Order of two Bloch levels at Γ in a face-centred cubic lattice with space group F4̄3m

A particle in the infinite continuum has H = −∇² + V, with

V = −0.8 C₁ + 0.8 C₂ − 0.2 C₃
C₁ = cos x cos y cos z
C₂ = sin x sin y sin z
C₃ = cos 3x cos y cos z + cyclic

Lengths are in units of a/2π and energies of (2πħ/a)²/2m, for a cube of side a. Reciprocal vectors G = (h, j, l) have integer entries that are all even or all odd, and |G|² = h² + j² + l².

At Bloch vector k = (0, 0, 0), sector A is odd under (x, y, z) → (z, y, x) and (z, −y, −x). Sector B is even under (−y, −x, z), (z, y, x) and (x, z, y). Bound their lowest levels, E_A and E_B, and Δ = E_B − E_A. “+ cyclic” adds the two images, under x → y → z → x, of all the terms before it in its sum.

Bounds and percentage ranges are rounded outwards (lower limits down, upper ones up), and each term in a sum's upper bound is rounded up. Percentages, and bounds on Δ for this V, come from the printed numbers.

Term by term V ≥ −(0.8×1 + 0.8×1 + 0.2×3) = −2.2, and subdividing the cell proves V ≥ v = −1.41.

Sector A has symmetrized waves of kinetic energy 4, 8, 11, …, of which five are needed.

function | kinetic energy t | mean square
f₁ = cos 2x − cos 2z | 4 | 1
f₂ = cos 3x cos y cos z − cos x cos y cos 3z | 11 | 1/4
f₃ = sin 3x sin y sin z − sin x sin y sin 3z | 11 | 1/4
f₄ = cos 3x cos 3y cos z − cos x cos 3y cos 3z | 19 | 1/4
f₅ = cos 5x cos y cos z − cos x cos y cos 5z | 27 | 1/4

C₁f₁ = (1/2) f₂
C₂f₁ = (1/2) f₃
C₃f₁ = −(1/2) f₂ + (1/2) f₄ + (1/2) f₅
Vf₁ = −0.3 f₂ + 0.4 f₃ − 0.1 f₄ − 0.1 f₅

So f₁ has energy θ = 4, and squared couplings (after normalization) w₂ = 0.3²/4 = 0.0225, w₃ = 0.4²/4 = 0.04, w₄ = 0.1²/4 = 0.0025 and w₅ = 0.1²/4 = 0.0025. W = V − v is nonnegative with mean 1.41 in f₁, so Cauchy–Schwarz gives W ≥ |Wf₁⟩⟨Wf₁|/⟨f₁, Wf₁⟩ (Aronszajn). This rank-one term lifts the lowest level of −∇² + v from 2.59 to at least E, for any E between that and the next level, 6.59, at which Σ w/(t + v − E) ≤ 1.41²/(E − 2.59) − 1.41. At E = 3.988 the left side is 0.0625/5.602 + 0.0025/13.602 + 0.0025/21.602 ≤ 0.0112 + 0.0002 + 0.0002 = 0.0116 and the right is at least 0.0121, so E_A ≥ 3.988. V averages 0 in f₃, so f₁ + u f₃ has energy (4 + 0.2 u + 2.75 u²)/(1 + 0.25 u²), and u = −0.057 gives E_A ≤ 3.995.

Sector B starts at t = 0, 3, 3, …, of which four are needed.

function | t | mean square
g₁ = 1 | 0 | 1
g₂ = cos x cos y cos z | 3 | 1/8
g₃ = sin x sin y sin z | 3 | 1/8
g₄ = cos 3x cos y cos z + cyclic | 11 | 3/8

C₁g₁ = g₂
C₂g₁ = g₃
C₃g₁ = g₄
Vg₁ = −0.8 g₂ + 0.8 g₃ − 0.2 g₄

Here θ = 0, and w₂ = 0.8²/8 = 0.08, w₃ = 0.8²/8 = 0.08 and w₄ = 0.2²×(3/8) = 0.015. Now W has mean 1.41, and E = −0.091 lies between −1.41 and 1.59. The sum is 0.16/1.681 + 0.015/9.681 ≤ 0.0952 + 0.0016 = 0.0968, against 1.41²/1.319 − 1.41 ≥ 0.0972, so E_B ≥ −0.091. V averages 0 in g₂, so g₁ + u g₂ has energy (−0.2 u + 0.375 u²)/(1 + 0.125 u²), and u = 0.26 gives E_B ≤ −0.026.

So far −4.086 ≤ Δ ≤ −4.014, which already puts B lower. Now let P project on a sector's n functions of least kinetic energy, listed above or not. Ritz's upper bound ignores the rest. Schur's lower bound keeps the couplings to them, but lowers V to −1.41 among them. Aronszajn's lowers W = V + 1.41 ≥ 0 to WP(PWP)⁻¹PW, and also bounds the second level, which Temple's inequality needs.

sector | n | Ritz (upper) | Schur | Aronszajn | Temple | (upper − best lower)/splitting | time
A | 1 | 4.000 | 3.988 | 3.988 | 3.973 | 0.30% | 4 ms
A | 4 | 3.99109 | 3.99077 | 3.99077 | 3.98980 | 0.0079% | 4 ms
A | 10 | 3.99091 | 3.99079 | 3.99079 | 3.99027 | 0.0030% | 4 ms
A | 24 | 3.99079897 | 3.99079882 | 3.99079882 | 3.99079776 | 3.7×10⁻⁶% | 5 ms
B | 1 | 0.000 | −0.097 | −0.091 | −0.111 | 2.2% | 5 ms
B | 3 | −0.0524 | −0.0545 | −0.0545 | −0.0601 | 0.052% | 5 ms
B | 7 | −0.054244 | −0.054281 | −0.054280 | −0.054425 | 0.00089% | 5 ms

Hence −4.04507897 ≤ Δ ≤ −4.04504282, and B is lower. Among all the levels at this k (uncertified), E_A is shared by bands 10 and 11 and E_B is band 1.

First-order perturbation theory gives Δ = −4. Second order gives 4 − 0.0625/7 − 0.0025/15 − 0.0025/23 ≈ 3.990796066 for A, which is provably too low, by 0.000068% to 0.000072% of |Δ|. For B it gives 0 − 0.16/3 − 0.015/11 ≈ −0.054696970, which is provably too low, by 0.010% to 0.012% of |Δ|.

By Hellmann–Feynman, ⟨C⟩ is a level's slope in that term's amplitude. Every term has mean 0 in f₁ and g₁. The means in the converged states are uncertified, and the last column is proved.

term | mean in state A | in state B | Δ without the term
C₁ | 0.01 | 0.07 | [−4.03, −4.02]
C₂ | −0.01 | −0.06 | [−4.03, −4.02]
C₃ | −0.01 | 0.02 | [−4.05, −4.04]